Tangent bounds for a 3D quantum dot with 5 electrons (3 up, 2 down) at coupling 1/2

In the 3D continuum and in oscillator units, 5 electrons (3 up, 2 down) have H = Σ (pᵢ² + rᵢ²)/2 + Σ 1/(2rᵢⱼ), with ten pairs. Bound the lowest energy E.

Final and intermediate bounds are rounded outwards (lower ones down, upper ones up), with their coefficients rounded in the safe direction. Gaps come from the printed bounds.

1. No repulsion. The shells hold 1, 2 up and 1, 1 down, with three quanta in all, so E ≥ 3 + 15/2 = 10.5.

2. One tangent. 1/r is convex in r², so 1/r ≥ 3/(2d) − r²/(2d³) for any d > 0, which leaves a solvable oscillator. The sum of rᵢⱼ² is the particle number times the sum of squared distances from the centre of mass, so only the relative modes soften, to a frequency Ω. Here Ω² = 1 − 2.5/d³ and the constant is 7.5/d. Filling shells, the relative modes give at least 9Ω. At and near the optimized d:
d = 2: Ω = √(1 − 2.5/2³) ≥ 0.8291 and E ≥ 3/2 + 9·0.8291 + 7.5/2 ≥ 12.711
d = 2.3: Ω = √(1 − 2.5/2.3³) ≥ 0.8913 and E ≥ 3/2 + 9·0.8913 + 7.5/2.3 ≥ 12.782
d = 2.8: Ω = √(1 − 2.5/2.8³) ≥ 0.9413 and E ≥ 3/2 + 9·0.9413 + 7.5/2.8 ≥ 12.650

3. A tangent for each kind of pair. Take d = 2.2 for the six ↑↓ pairs, 2.4 for the three ↑↑ pairs and 2.4 for the one ↓↓ pair.
The ↑ and ↓ clouds oscillate against each other at √(1 − 2.5/2.2³) ≥ 0.8747.
Within ↑ there are at least 5 quanta with zero-point motion, at √(1 − 1.5/2.4³ − 1/2.2³) ≥ 0.8930.
Within ↓ there are at least 5/2 quanta with zero-point motion, at √(1 − 1/2.4³ − 1.5/2.2³) ≥ 0.8870.
E ≥ 3/2 + (3/2)·0.8747 + 5·0.8930 + (5/2)·0.8870 + 4.5/2.2 + 2.25/2.4 + 0.75/2.4 ≥ 12.790.

4. A determinant. Fill the unit oscillator's orbitals, labelled by Cartesian quanta: (0,0,0) (1,0,0) (0,0,1) for spin up; (0,0,0) (0,1,0) for spin down. The pair distribution follows from the form factors ⟨a|e^(ik·r)|b⟩, quoted without e^(−x/2), where x = k²/2. Each mode contributes the Laguerre polynomial Lₙ(y) on the diagonal, and the squared modulus (m!/n!)y^(n−m)[Lₘ^(n−m)(y)]² between m < n quanta, with y half the square of that component of k. The squared form factors between different orbitals average to x/3 for (0,0,0)(1,0,0), (0,0,0)(0,0,1), (0,0,0)(0,1,0); x²/15 for (1,0,0)(0,0,1).
Averaged over directions, the square of the diagonal form factors' sum is 25 − 10x + x².
Exchange removes the sum of all squared moduli, 3 + 8x²/15 (spin up) and 2 + x²/5 (spin down).
Halving the rest, Σ⟨e^(ik·rᵢⱼ)⟩ = (10 − 5x + 2x²/15)e^(−x). By Fourier transformation, xʲe^(−x) adds to ⟨rˢ⟩ the Gaussian's value times (−s/2)(1 − s/2)…(j − 1 − s/2).
In Σ⟨1/rᵢⱼ⟩ the powers of x count as 1, 1/2, 3/4 times √(2/π), which gives (10 − 5/2 + 0.1)·√(2/π) ≤ 6.0640.
No particle can lose a quantum, so the centre of mass is in its ground state, and the relative motion has the oscillator energy 3 + 6 = 9, half of it kinetic.

5. The upper bound. Stretching only the relative coordinates by t gives ⟨H⟩ ≤ 3/2 + 9/(2t²) + 9t²/2 + 3.032/t. At t = 1.08, E ≤ 13.415.

Result: 12.790 ≤ E ≤ 13.415. Relative to the trial energy's rise above step 1, 2.915, the gaps are 21.7% (one tangent) and 21.4% (tangents by spin). The trial state's pairs have an rms distance of 1.08·√(5·9/10) ≈ 2.29 and a mean 1/r of 0.561, where step 2's tangent at d = 2.3 credits them with 0.437.

The single tangent and the same determinant at other couplings, with gaps relative to the upper bound's rise above 21/2:
Coupling 0.1: 10.9683 ≤ 3/2 + 9·√(1 − 0.5/2.15³) + 1.5/2.15 ≤ E ≤ 3/2 + (9/2)(1.017² + 1/1.017²) + 0.6064/1.017 ≤ 11.1014, a gap of 22.1%
Coupling 0.3: 11.8874 ≤ 3/2 + 9·√(1 − 1.5/2.2³) + 4.5/2.2 ≤ E ≤ 3/2 + (9/2)(1.05² + 1/1.05²) + 1.8192/1.05 ≤ 12.2755, a gap of 21.9%
Coupling 0.75: 13.8769 ≤ 3/2 + 9·√(1 − 3.75/2.3³) + 11.25/2.3 ≤ E ≤ 3/2 + (9/2)(1.12² + 1/1.12²) + 4.548/1.12 ≤ 14.7929, a gap of 21.3%
Coupling 1.25: 15.977 ≤ 3/2 + 9·√(1 − 6.25/2.44³) + 18.75/2.44 ≤ E ≤ 3/2 + (9/2)(1.19² + 1/1.19²) + 7.58/1.19 ≤ 17.420, a gap of 20.9%
Coupling 2.5: 20.825 ≤ 3/2 + 9·√(1 − 12.5/2.7³) + 37.5/2.7 ≤ E ≤ 3/2 + (9/2)(1.34² + 1/1.34²) + 15.16/1.34 ≤ 23.400, a gap of 20.0%

Second case. 5 electrons (3 up, 2 down) have H = Σ (pᵢ² + rᵢ²)/2 + Σ 4/rᵢⱼ, with ten pairs.

1. No repulsion. As in the last case.

2. One tangent. Here Ω² = 1 − 20/d³ and the constant is 60/d. Filling shells, the relative modes give at least 9Ω. At and near the optimized d:
d = 3: Ω = √(1 − 20/3³) ≥ 0.5091 and E ≥ 3/2 + 9·0.5091 + 60/3 ≥ 26.08
d = 3.7: Ω = √(1 − 20/3.7³) ≥ 0.7779 and E ≥ 3/2 + 9·0.7779 + 60/3.7 ≥ 24.71

3. A tangent for each kind of pair. Take d = 2.9 for the six ↑↓ pairs, 3.1 for the three ↑↑ pairs and 3 for the one ↓↓ pair.
The ↑ and ↓ clouds oscillate against each other at √(1 − 20/2.9³) ≥ 0.4242.
Within ↑ there are at least 5 quanta with zero-point motion, at √(1 − 12/3.1³ − 8/2.9³) ≥ 0.5188.
Within ↓ there are at least 5/2 quanta with zero-point motion, at √(1 − 8/3³ − 12/2.9³) ≥ 0.4600.
E ≥ 3/2 + (3/2)·0.4242 + 5·0.5188 + (5/2)·0.4600 + 36/2.9 + 18/3.1 + 6/3 ≥ 26.10.

4. A determinant. As in the last case.

5. The upper bound. Stretching only the relative coordinates by t gives ⟨H⟩ ≤ 3/2 + 9/(2t²) + 9t²/2 + 24.256/t. At t = 1.5, E ≤ 29.80.

Result: 26.10 ≤ E ≤ 29.80. Relative to the trial energy's rise above step 1, 19.3, the gaps are 19.3% (one tangent) and 19.2% (tangents by spin). The trial state's pairs have an rms distance of 1.5·√(5·9/10) ≈ 3.18 and a mean 1/r of 0.404, where step 2's tangent at d = 3 credits them with 0.313.

The single tangent and the same determinant at other couplings, with gaps relative to the upper bound's rise above 21/2:
Coupling 0.8: 14.0923 ≤ 3/2 + 9·√(1 − 4/2.33³) + 12/2.33 ≤ E ≤ 3/2 + (9/2)(1.13² + 1/1.13²) + 4.8512/1.13 ≤ 15.0634, a gap of 21.3%
Coupling 2.4: 20.456 ≤ 3/2 + 9·√(1 − 12/2.7³) + 36/2.7 ≤ E ≤ 3/2 + (9/2)(1.33² + 1/1.33²) + 14.5536/1.33 ≤ 22.947, a gap of 20.0%
Coupling 6: 32.430 ≤ 3/2 + 9·√(1 − 30/3.3³) + 90/3.3 ≤ E ≤ 3/2 + (9/2)(1.67² + 1/1.67²) + 36.384/1.67 ≤ 37.451, a gap of 18.6%
Coupling 10: 43.65 ≤ 3/2 + 9·√(1 − 50/3.8³) + 150/3.8 ≤ E ≤ 3/2 + (9/2)(1.94² + 1/1.94²) + 60.64/1.94 ≤ 50.89, a gap of 17.9%
Coupling 20: 67.05 ≤ 3/2 + 9·√(1 − 100/4.7³) + 300/4.7 ≤ E ≤ 3/2 + (9/2)(2.4² + 1/2.4²) + 121.28/2.4 ≤ 78.74, a gap of 17.1%